Cluster expansion of a lattice gas on the square lattice: how to share the energy among clusters

The infinite square lattice consists of the integer points (x, y), with metric R² = x² + y². Each site has an occupation n = 0 or 1, and H = Σ V nᵢnⱼ + Σ W nᵢnⱼnₖ + Σ Y nᵢnⱼnₖnₗ − Σ μ nᵢ, counting each pair once, with couplings labelled by symmetry class. W₁ acts on every image of the right triangle (0,0), (1,0), (0,1) (4 per site). W₂ acts on every image of the straight row (0,0), (1,0), (2,0) (2 per site). W₃ acts on every image of the triangle (0,0), (1,0), (2,1) (8 per site). Y acts on every image of the square (0,0), (1,0), (0,1), (1,1) (1 per site).

class | R² | example | pairs per site
1 | 1 | (0,0) to (1,0) | 2
2 | 2 | (0,0) to (1,1) | 2
3 | 4 | (0,0) to (2,0) | 2

Bound the ground-state energy per site, E₀, for (V₁, V₂, V₃, W₁, W₂, W₃, Y, μ) = (12, 6, 7, −3, 2, −3, −4, 13), (−20, 5, 1, 5, 1, 1, 2, 21) and (8, 5, 6, −3, 2, 3, −3, 30).

Lower bounds given as decimals are rounded down. Gaps come from the printed bounds.

With spatial averages θ = ⟨n⟩, P = ⟨nᵢnⱼ⟩, T = ⟨nᵢnⱼnₖ⟩ and U = ⟨nᵢnⱼnₖnₗ⟩, the energy per site is E = 2V₁P₁ + 2V₂P₂ + 2V₃P₃ + 4W₁T₁ + 2W₂T₂ + 8W₃T₃ + YU − μθ. If a cluster's energy ε averages to E over its symmetry images, then E₀ ≥ min ε. Equal shares divide each coefficient by the number of such terms in the cluster. Optimized shares, from a linear program, move weight between terms that are congruent under the lattice's symmetries. Consistent marginals also allow differences of congruent products that are not in H, which average to zero too. Every bound is checked exactly on all states. The clusters need not be nested, and a site's letter also stands for its value.

sites | cluster | terms in θ, P₁, P₂, P₃, T₁, T₂, T₃, U | states up to symmetry
6 | a (0,0), b (1,0), c (2,0), d (0,1), e (1,1), f (2,1) | 6, 7, 4, 2, 8, 2, 4, 2 | 24
9 | a (0,0), b (1,0), c (2,0), d (0,1), e (1,1), f (2,1), g (0,2), k (1,2), l (2,2) | 9, 12, 8, 6, 16, 6, 16, 4 | 102
13 | a (1,−1), b (0,0), c (1,0), d (2,0), e (−1,1), f (0,1), g (1,1), k (2,1), l (3,1), m (0,2), o (1,2), p (2,2), r (1,3) | 13, 16, 16, 10, 24, 10, 32, 4 | 1236

The 6-site cluster can be checked by hand. The table below lists its states up to symmetry, with their sums of the terms in θ, P₁, P₂, P₃, T₁, T₂, T₃, U, and their energies.
For (12, 6, 7, −3, 2, −3, −4, 13), equal shares for (θ, P₁, P₂, P₃, T₁, T₂, T₃, U) are (−13/6, 24/7, 3, 7, −3/2, 2, −6, −2), which gives ε₁ ≥ −155/21. Adding (31/42)(a + c + d + f) − (31/21)(b + e) + (31/14)(ab + bc + de + ef) − (31/7)(ad + cf) − (2/7)(abd + ade + bcf + cef) + (2/7)(abe + bce + bde + bef), which averages to 0, gives ε₁′ ≥ −27/7.
For (−20, 5, 1, 5, 1, 1, 2, 21), equal shares are (−7/2, −40/7, 5/2, 1, 5/2, 1, 2, 1), which gives ε₂ ≥ −164/7. Adding (5/21)(a + c + d + f) − (10/21)(b + e) − (2/7)(ab + bc + de + ef) + (4/7)(ad + cf) + (4/7)(abd + ade + bcf + cef) − (4/7)(abe + bce + bde + bef), which averages to 0, gives ε₂′ ≥ −64/3.
For (8, 5, 6, −3, 2, 3, −3, 30), equal shares are (−5, 16/7, 5/2, 6, −3/2, 2, 6, −3/2), which gives ε₃ ≥ −187/14. Adding (7/20)(a + c + d + f) − (7/10)(b + e) − (173/140)(ab + bc + de + ef) − (16/7)(ad + cf) + (333/35)be + (73/20)(abd + ade + bcf + cef) − (73/20)(abe + bce + bde + bef), which averages to 0, gives ε₃′ ≥ −93/10.

abcdef | sums of its terms | 42ε₁ | 14ε₁′ | 14ε₂ | 42ε₂′ | 14ε₃ | 20ε₃′
000000 | 0, 0, 0, 0, 0, 0, 0, 0 | 0 | 0 | 0 | 0 | 0 | 0
000001 | 1, 0, 0, 0, 0, 0, 0, 0 | −91 | −20 | −49 | −137 | −70 | −93
000010 | 1, 0, 0, 0, 0, 0, 0, 0 | −91 | −51 | −49 | −167 | −70 | −114
000011 | 2, 1, 0, 0, 0, 0, 0, 0 | −38 | 8 | −178 | −556 | −108 | −186
000101 | 2, 0, 0, 1, 0, 0, 0, 0 | 112 | 58 | −84 | −232 | −56 | −66
000111 | 3, 2, 0, 1, 0, 1, 0, 0 | 393 | 193 | −279 | −861 | −34 | −98
001001 | 2, 1, 0, 0, 0, 0, 0, 0 | −38 | −54 | −178 | −490 | −108 | −186
001010 | 2, 0, 1, 0, 0, 0, 0, 0 | −56 | −29 | −63 | −199 | −105 | −157
001011 | 3, 2, 1, 0, 1, 0, 0, 0 | 78 | −9 | −237 | −675 | −132 | −186
001100 | 2, 0, 0, 0, 0, 0, 0, 0 | −182 | −40 | −98 | −274 | −140 | −186
001101 | 3, 1, 0, 1, 0, 0, 0, 0 | 165 | 24 | −213 | −585 | −94 | −159
001110 | 3, 1, 1, 0, 0, 0, 1, 0 | −255 | −54 | −164 | −504 | −59 | −109
001111 | 4, 3, 1, 1, 1, 1, 1, 0 | 257 | 92 | −310 | −896 | 26 | 22
010010 | 2, 1, 0, 0, 0, 0, 0, 0 | −38 | −54 | −178 | −574 | −108 | 8
010011 | 3, 2, 1, 0, 1, 0, 0, 0 | 78 | 30 | −237 | −777 | −132 | −117
010101 | 3, 0, 2, 1, 0, 0, 0, 0 | 273 | 91 | −63 | −189 | −56 | −80
010111 | 4, 3, 2, 1, 2, 1, 0, 0 | 572 | 240 | −268 | −896 | −44 | −82
011011 | 4, 4, 2, 0, 4, 0, 0, 1 | 128 | 22 | −292 | −896 | −187 | −186
011101 | 4, 2, 2, 1, 1, 0, 1, 0 | 155 | 27 | −209 | −581 | 1 | 11
011110 | 4, 3, 2, 0, 2, 0, 2, 0 | −310 | −54 | −240 | −812 | 12 | −2
011111 | 5, 5, 3, 1, 5, 1, 2, 1 | 118 | 64 | −267 | −847 | 69 | 89
101101 | 4, 2, 0, 2, 0, 0, 0, 0 | 512 | 88 | −328 | −896 | −48 | −132
101111 | 5, 4, 2, 2, 2, 1, 2, 0 | 415 | 89 | −327 | −889 | 170 | 262
111111 | 6, 7, 4, 2, 8, 2, 4, 2 | 42 | 14 | −238 | −714 | 294 | 420

For (12, 6, 7, −3, 2, −3, −4, 13), take particles only where 2x − y ≡ 0 mod 5 (5-site √5×√5 cell). Its moments (θ, P₁, P₂, P₃, T₁, T₂, T₃, U) are (1/5, 0, 0, 0, 0, 0, 0, 0), so E₀ ≤ −13/5. The table gives a lowest state of each cluster under equal shares, and its lower bounds. Gaps, in brackets, are relative to the ordering energy (a uniformly random configuration’s energy minus this one’s), 7/4 + 13/5 = 87/20. Consistent marginals gain nothing over optimized shares on these clusters.

sites | lowest state | equal | optimized
6 | 011110 | −155/21 (110%) | −27/7 (29%)
9 | 001001110 | −59/18 (16%) | −13/5
13 | 1011110111101 | −21/5 (37%) | −13/5

So E₀ = −13/5. On 6 sites equal shares pick 011110, which, averaged over the cluster's symmetries, gives ⟨ad⟩ = 0 but ⟨ab⟩ = 1/2, although these are congruent.

For (−20, 5, 1, 5, 1, 1, 2, 21), take vacancies only at (0,0), with periods (2,0), (0,2) (4-site 2×2 cell). Its moments are (3/4, 1/2, 1/2, 3/4, 1/4, 1/2, 1/4, 0), so E₀ ≤ −85/4. Gaps, in brackets, are relative to the ordering energy, −109/8 + 85/4 = 61/8. Consistent marginals gain nothing over optimized shares on these clusters.

sites | lowest state | equal | optimized
6 | 101101 | −164/7 (29%) | −64/3 (1.1%)
9 | 111101111 | −28 (89%) | −85/4
13 | 1010111110101 | −24.306 (40%) | −85/4

So E₀ = −85/4.

For (8, 5, 6, −3, 2, 3, −3, 30), take particles only where x − y ≡ 0 mod 3 (3-site cell). Its moments are (1/3, 0, 1/6, 0, 0, 0, 0, 0), so E₀ ≤ −25/3. Gaps, in brackets, are relative to the ordering energy, −59/16 + 25/3 = 223/48. Consistent marginals gain nothing over optimized shares on these clusters.

sites | lowest state | equal | optimized
6 | 011011 | −187/14 (108%) | −93/10 (21%)
9 | 001100110 | −61/6 (39%) | −25/3
13 | 1000100111001 | −603/52 (70%) | −25/3

So E₀ = −25/3. On 6 sites equal shares pick 011011, which gives ⟨be⟩ = 1 but ⟨ab⟩ = 1/2.

The linear programs for the two largest clusters took 0.06 s on 9 sites and 0.9 s on 13 sites.